Stability against breakup of charges (−2, −2, +3, −2, +3) of masses (5, 5, 2, 2, 1) in a plane

Five point charges move in a continuous plane, with H = Σ pᵢ²/2mᵢ + Σᵢ<ⱼ qᵢqⱼ/rᵢⱼ and ħ = 1. Particles 1 to 5 have charges −2, −2, +3, −2, +3 and masses 5, 5, 2, 2, 1. E is the bottom of the spectrum, at zero total momentum, with identical particles symmetric in space. Labels such as 13 name groups of particles. Is there a bound state, and by how much?

All bounds are rounded outwards (lower ones down, upper ones up). Percentages come from the printed numbers and, except the first trial function's, are rounded down.

By the HVZ theorem the continuum starts at the lowest breakup into two fragments. A trial energy proves binding only against lower bounds on those. A fragment with no attraction counts as 0, and a pair with attraction −g/r and ν = 1/mᵢ + 1/mⱼ has −2g²/ν. Triples are bounded below by a verified local energy (Barta) or by their pairs, and quadruples by a splitting into triples. Upper bounds come from Gaussians or from their own breakups. Rounded outwards:
13, 23: g = 6, ν = 0.7, energy [−102.858, −102.857]
15, 25: g = 6, ν = 1.2, energy −60
34: g = 6, ν = 1, energy −72
45: g = 6, ν = 1.5, energy −48
123: [−145.083, −144.002], at least 40% below its pair 13
125: [−87.448, −86.858], at least 44% below its pair 15
134, 234: [−123.485, −122.905], at least 19% below its pair 13
135, 235: [−103.037, −102.857], not shown to be below its pair 13
145, 245: [−77.333, −76.789], at least 27% below its pair 15
345: [−72.107, −72.000], not shown to be below its pair 34
1234: [−154.331, −144.002]
1235: [−215.332, −177.320]
1245: [−96.447, −86.858]
1345, 2345: [−182.772, −150.857]

The breakups, up to symmetry, are:
fragments | their charges | energy
123 + 45 | −1, +1 | [−193.083, −192.002]
134 + 25 | −1, +1 | [−183.485, −182.905]
145 + 23 | −1, +1 | [−180.191, −179.646]
1235 + 4 | +2, −2 | [−215.332, −177.320]
125 + 34 | −1, +1 | [−159.448, −158.858]
1345 + 2 | +2, −2 | [−182.772, −150.857]
1234 + 5 | −3, +3 | [−154.331, −144.002]
135 + 24 | +4, −4 | [−103.037, −102.857]
1245 + 3 | −3, +3 | [−96.447, −86.858]
345 + 12 | +4, −4 | [−72.107, −72.000]
124 + 35 | −6, +6 | 0
The threshold is in [−215.332, −192.002]. If the lowest breakup has oppositely charged fragments, their 1/r tail binds them. Here every breakup is of that type. So the system is bound whatever a trial function gives.

A first trial function is exp(−Σ aᵢⱼrᵢⱼ²), with a₁₃ = a₂₃ = 67, a₁₅ = a₂₅ = 1.7, a₃₄ = 1.8, a₄₅ = 24 and the rest zero. Its kinetic energy is Σaν ≈ (2 × 67 × 0.7 + 2 × 1.7 × 1.2 + 1.8 × 1 + 24 × 1.5) ≈ 135.7. Each ⟨1/r⟩ is √(2π/Ω), where Ω is the pair's resistance in a network of conductances aᵢⱼ: Ω₁₂ = 0.02911, Ω₁₃ = Ω₂₃ = 0.01468, Ω₁₄ = Ω₂₄ = 0.2176, Ω₁₅ = Ω₂₅ = 0.2052, Ω₃₄ = 0.2122, Ω₃₅ = 0.2004, Ω₄₅ = 0.03974. The potential energy is 4 × 14.69 − 12 × 20.69 + 8 × 5.374 − 12 × 5.534 − 6 × 5.441 + 9 × 5.599 − 6 × 12.57 ≈ −270.6. The total, about −134.9, is 37% short of −215.332.

Sums of such Gaussians, symmetrized and with every aᵢⱼ locally optimized as a random search adds terms, under a growing cap on their widths, give in ball arithmetic the upper bounds U. Margins are relative, and rounded down.
Gaussians | U | margin below −215.332 | below −192.002 (no proof) | seconds
1 | −156.6 | −27.3% | −18.5% | 0.02
4 | −190.4 | −11.6% | −0.835% | 0.08
12 | −210.7 | −2.16% | 9.73% | 0.4
35 | −217.664 | 1.08% | 13.3% | 1.2
100 | −219.458 | 1.91% | 14.2% | 4.1
300 | −219.777 | 2.06% | 14.4% | 22

U first passes −215.332 with 35 Gaussians. The system is bound, by at least 4.44. A separate splitting of H into triples gives E ≥ −313.25, so the binding energy is at most 122.

In the last trial state (⟨1/r⟩ is rounded so as to raise the energy, and ⟨r⟩ is uncertified):
pairs | qᵢqⱼ | ⟨1/r⟩ | ⟨r⟩ | ⟨r⟩ of the pair alone
12 | +4 | 14.709 | 0.102 | –
13, 23 | −6 | 26.208 | 0.0803 | 0.0583
14, 24 | +4 | 11.139 | 0.139 | –
15, 25 | −6 | 16.084 | 0.119 | 0.100
34 | −6 | 15.585 | 0.127 | 0.0833
35 | +9 | 11.159 | 0.137 | –
45 | −6 | 14.481 | 0.131 | 0.125